A stack of four layers of electrons

Fermions with the Coulomb interaction fill parallel planes, each with density 1/(πr_s²) and a neutralizing background in that plane, with no tunnelling. In Hartree units, we bound the ground-state energy per particle, ε, for d = 1, 2 and 4.

Layer | Height z | Charge | r_s | Flavours | Principal masses
1 | 0 | −1 | 1.5 | 2 | 1, 2
2 | d | −1 | 3 | 6 | 1
3 | 2d | −1 | 3 | 1 | 1
4 | 3d | −1 | 3 | 2 | 1, 2

Bounds on ε are rounded outwards (lower ones down, upper ones up). Gaps and the trial's gain come from the printed numbers.

A layer with ν flavours has kinetic energy at least t = 1/(ν m r_s²), and its Fermi sea has the exchange energy −8/(3π√ν r_s), with m the masses' geometric mean and exchange reduced by the ellipse. From above, each layer is independently a sea, a polarized sea or a crystal (a polarized determinant of Gaussians on a triangular lattice). Let x be its share of the particles.

Layer | Share x | t | Exchange | Best state | Kinetic | Potential
1 | 4/7 | 0.1571 | −0.397 | polarized | 0.3143 | −0.5617
2 | 1/7 | 0.0185 | −0.116 | polarized | 0.1111 | −0.2829
3 | 1/7 | 0.1111 | −0.283 | sea | 0.1111 | −0.2829
4 | 1/7 | 0.0393 | −0.199 | polarized | 0.0786 | −0.2808
So Σxt = 0.1139 and ε ≤ −0.219.

From below (Onsager, Lieb–Narnhofer), smear each charge of layer i, and its background, over a ball of radius Rᵢ, and let zᵢⱼ be the layers' distances. By Newton's theorem that can only lower repulsion. The smeared energy is positive, once the self-energies 3x/(5R) are added. A sheet's potential is −2πn|z|, so unsmearing the backgrounds costs xᵢ⟨|zᵢⱼ + h − h′| − zᵢⱼ⟩/r_s,j² for each ordered pair of layers, h and h′ being heights in their balls. Within a layer that's 18xR/(35r_s²). For hollow shells 3/5 and 18/35 become 1/2 and 2/3.

d = 1 | 1 | 2 | 3 | 4
R | 1.49 | 1.57 | 1.86 | 2.22
R/r_s | 0.99 | 0.52 | 0.62 | 0.74
self-energy | 0.2301 | 0.0546 | 0.0461 | 0.0386
own background | 0.1946 | 0.0128 | 0.0152 | 0.0181
The overlap 1–2 (1.49 + 1.57 > 1) costs 0.0192, 3–4 (1.86 + 2.22 > 1) costs 0.0106, 2–3 (1.57 + 1.86 > 1) costs 0.0068, 1–3 (1.49 + 1.86 > 2) costs 0.0021 and 2–4 (1.57 + 2.22 > 2) costs 0.0013. The remaining overlap 1–4 costs less than 0.0001. So ε ≥ 0.1139 − 0.3694 − 0.2407 − 0.0401, which certifies −0.537.

d = 2 | 1 | 2 | 3 | 4
R | 1.58 | 2.12 | 2.39 | 2.65
R/r_s | 1.1 | 0.71 | 0.80 | 0.88
self-energy | 0.2170 | 0.0404 | 0.0359 | 0.0323
own background | 0.2064 | 0.0173 | 0.0195 | 0.0216
The overlap 3–4 (2.39 + 2.65 > 2) costs 0.0049, 1–2 (1.58 + 2.12 > 2) costs 0.0043 and 2–3 (2.12 + 2.39 > 2) costs 0.0030. The remaining overlap 2–4 costs less than 0.0001. So ε ≥ 0.1139 − 0.3256 − 0.2648 − 0.0123, which certifies −0.489.

d = 4 | 1 | 2 | 3 | 4
R | 1.62 | 3.08 | 2.99 | 3.11
R/r_s | 1.1 | 1.0 | 1.0 | 1.0
self-energy | 0.2116 | 0.0278 | 0.0287 | 0.0276
own background | 0.2116 | 0.0251 | 0.0244 | 0.0254
The overlap 3–4 (2.99 + 3.11 > 4) costs 0.0004 and 2–3 (3.08 + 2.99 > 4) costs 0.0004. The remaining overlap 1–2 costs less than 0.0001. So ε ≥ 0.1139 − 0.2957 − 0.2865 − 0.0009, which certifies −0.470.

ε ≥ | d = 1 | d = 2 | d = 4
equal shells | −0.573 (R = 1.29) | −0.528 (R = 1.47) | −0.521 (R = 1.58)
unequal shells | −0.565 | −0.514 | −0.492
unequal balls | −0.537 | −0.489 | −0.470
best gap/0.333, the trial's gain over Σxt | 95% | 81% | 75%